Weighted Anderson clusters for the spin-1 Heisenberg chain with biquadratic exchange

Each site n ∈ ℤ has a spin Sₙ of length 1 (ħ = 1), and

H = Σₙ [Sₙ·Sₙ₊₁ − 2 (Sₙ·Sₙ₊₁)²].

Bound the ground-state energy per site, e, by sharing each coupling among its copies in a finite cluster, equally and then optimally.

Gaps come from the printed, rounded bounds.

If the translates of K add up to H, then e is at least K's lowest level. All bounds are verified and rounded outwards. On S₁S₂, equal shares give

K = S₁·S₂ − 2 (S₁·S₂)².

The sectors of K begin at −10 for total spin 0 (1 multiplet), −3 for 1 (1) and −1 for 2 (1). So e ≥ −10.

On S₁…S₅, equal shares give

K = (1/4) (S₁·S₂ + S₂·S₃ + S₃·S₄ + S₄·S₅) − (1/2) [(S₁·S₂)² + (S₂·S₃)² + (S₃·S₄)² + (S₄·S₅)²].

The lowest sectors of K begin at −5.523 for total spin 0 (6 multiplets), −7.148 for 1 (15), −5.304 for 2 (15) and −4.638 for 3 (10). So e ≥ −7.148.

The lowest multiplet has ⟨S₁·S₂⟩ = −1.60, ⟨S₂·S₃⟩ = −1.02, ⟨S₃·S₄⟩ = −1.02 and ⟨S₄·S₅⟩ = −1.60; ⟨(S₁·S₂)²⟩ = 3.34, ⟨(S₂·S₃)²⟩ = 2.50, ⟨(S₃·S₄)²⟩ = 2.50 and ⟨(S₄·S₅)²⟩ = 3.34. To first order, moving part of a positive coupling to a copy with a higher mean, or of a negative coupling to a copy with a lower mean, raises the level. Optimizing and rounding gives

K = 0.25 S₁·S₂ + 0.25 S₂·S₃ + 0.25 S₃·S₄ + 0.25 S₄·S₅ − 0.25 (S₁·S₂)² − 0.75 (S₂·S₃)² − 0.75 (S₃·S₄)² − 0.25 (S₄·S₅)².

The lowest sectors of K begin at −6.141 for total spin 0, −6.9874 for 1, −5.972 for 2 and −5.422 for 3. So e ≥ −6.988. This cluster's −6.983 in the table below uses the shares before rounding.

Matrix-product states of bond dimension χ give e ≤ −5.987 (χ = 2), −6.664 (χ = 4), −6.721 (χ = 8), −6.748 (χ = 16) and −6.752 (χ = 32 to 48). The table has each cluster's lower bound with equal shares, that level's total spin, and the bound with optimized shares. A gap is the distance to −6.752 as a fraction of that bound's depth below the infinite-temperature energy of −8/3.

cluster | states | equal shares | total spin | gap | optimized | gap | time
S₁S₂ | 9 | −10 | 0 | 80% | −10 | 80% | 0.01 s
S₁S₂S₃ | 27 | −7.312 | 1 | 14% | −7.312 | 14% | 0.01 s
S₁…S₄ | 81 | −7.798 | 0 | 26% | −7.312 | 14% | 0.02 s
S₁…S₅ | 243 | −7.148 | 1 | 9.7% | −6.983 | 5.7% | 0.06 s
S₁…S₆ | 729 | −7.371 | 0 | 15% | −6.983 | 5.7% | 0.1 s
S₁…S₇ | 2187 | −7.060 | 1 | 7.5% | −6.878 | 3.1% | 0.3 s
S₁…S₈ | 6561 | −7.191 | 0 | 11% | −6.878 | 3.1% | 2 s
S₁…S₉ | 19683 | −7.004 | 1 | 6.2% | −6.831 | 1.9% | 3 s

So −6.831 ≤ e ≤ −6.752. The lower bound comes from the row S₁…S₉, by a separate certificate that is not printed. Optimized, S₁…S₅ already beats the −7.004 of nine spins with equal shares. On S₁…S₇ optimizing gains 0.182. With the rest kept equal, reweighting Sₙ·Sₙ₊₁ alone recovers 84% of the unrounded gain; (Sₙ·Sₙ₊₁)² alone, 96% (separate gains need not add up).

On S₁…S₉, the rounded shares below, listed from left to right, prove e ≥ −6.833. This cluster's −6.831 in the table above uses the shares before rounding. At the optimum, some state of the lowest level gives all copies of a term one mean. The means are uncertified.

term | copies' means at equal shares | new shares | common mean at the optimum | trial state
Sₙ·Sₙ₊₁ | −1.75, −0.82, −1.41, −1.12, −1.12, −1.41, −0.82, −1.75 | 0.03, 0.11, 0.16, 0.2, 0.2, 0.16, 0.1, 0.04 | −1.235 | −1.210
(Sₙ·Sₙ₊₁)² | 3.56, 2.23, 3.04, 2.64, 2.64, 3.04, 2.23, 3.56 | −0.08, −0.2, −0.32, −0.4, −0.4, −0.32, −0.2, −0.08 | 2.798 | 2.771

Periodic rings have the uncertified energies per site −6.8775 for 8 sites (below [−6.831, −6.752]), −6.6508 for 9 (above) and −6.8307 for 10 (inside).

With coupling J on (Sₙ·Sₙ₊₁)², the cluster S₁…S₅ has these rounded best shares. The upper bounds use χ ≤ 16.

J | equal-share bound | shares of Sₙ·Sₙ₊₁ | (Sₙ·Sₙ₊₁)² | e ≥ | e ≤
−0.5 | −2.821 | 0.1, 0.4, 0.4, 0.1 | −0.1, −0.15, −0.15, −0.1 | −2.761 | −2.658
−1 | −4.246 | 0.1, 0.4, 0.4, 0.1 | −0.2, −0.3, −0.3, −0.2 | −4.148 | −3.997
−3 | −10.072 | 0.25, 0.25, 0.25, 0.25 | −0.5, −1, −1, −0.5 | −9.851 | −9.525
−4 | −13.003 | 0.2, 0.3, 0.3, 0.2 | −0.7, −1.3, −1.3, −0.7 | −12.717 | −12.310